6 repelling beads joined by 6 springs

Classical beads a to f move in three dimensions. Each of the springs ab, ad, bc, cd, ce, cf has the energy r²/2, and each of the 15 pairs of beads adds 1/r, r being their distance. Springs can cross. Enclose the lowest energy E₀.

Bounds are rounded outwards (lower ones down, upper ones up), the best c down, and energies in other dimensions up. Gaps come from the printed bounds.

For any w > 0, 1/r ≥ m(w) − wr²/2 with m = (3/2)w^(1/3), and equality at w = 1/r³. Giving each pair a weight w leaves Σ m(w) plus a quadratic form in the positions, with the matrix Ω = L − L(w), where L is the springs' graph Laplacian and L(w) that of the weights. So Ω ⪰ 0 proves E₀ ≥ Σ m(w).

Equal weights. The degrees are 2, 2, 4, 2, 1, 1, and det(λ − L) = λ(λ − 1)(λ − 2)(λ − 3)(λ² − 6λ + 4). Its lowest nonzero root, 0.7639, must cover the eigenvalue 6w of L(w), so w = 0.1273 (rounded down) and E₀ ≥ 11.31.

Paths. There are 6, 7, 2 pairs at graph distances D = 1, 2, 3. Try w = c/D³. By Cauchy–Schwarz a pair's r² is at most D times the sum of r² along a shortest path, so it loads each spring there by c/D², shared equally among such paths. The loads, divided by c, are
bc cd ce cf: 1 + 3/4 + 1/9 = 1.8611
ab ad: 1 + 1/4 + 1/9 = 1.3611
Loads up to 1 keep Ω ⪰ 0, so c ≈ 0.5373. The unrounded c gives m ≈ 1.2195, 0.6097, 0.4065 and E₀ ≥ 12.39. Testing Ω directly allows c = 0.6151, for 12.96.

Free weights. E is convex in the Gram matrix of the beads, so its minimum in 5 dimensions is easy to find, and its unrounded distances give the best w, here rounded down.
pairs | D | r | w | m
ab ad | 1 | 1.120 | 0.712 | 1.339424
bc cd | 1 | 1.294 | 0.461 | 1.158755
ce cf | 1 | 1.272 | 0.485 | 1.178524
ac | 2 | 1.924 | 0.14 | 0.778874
bd | 2 | 1.452 | 0.326 | 1.032358
be bf de df | 2 | 2.266 | 0.0859 | 0.661844
ef | 2 | 1.876 | 0.151 | 0.798761
ae af | 3 | 2.937 | 0.0394 | 0.510415
Ω has the diagonal 0.357, 0.329, 1.968, 0.329, 0.153, 0.153, and exact elimination finds only the positive pivots 0.357, 0.1, 0.04, 0.001, 0.0009. So E₀ ≥ 13.6316. Weights of 14 digits (<0.01 s) give 13.638475, and with the best of 150 descents in 3D,
13.638475 ≤ E₀ ≤ 13.638476.

Relative to the upper bound, the gap is 17% with equal weights, 9.2% with paths, 5.0% with the best c and under 0.0001% with free weights. The relaxed optimum spans 3 dimensions (numerically), with Σx² = 6.55, 1.76, 1.05 along its principal axes. The best energies found in 1D (15.5741) and in 2D (13.6814) obey the same bound.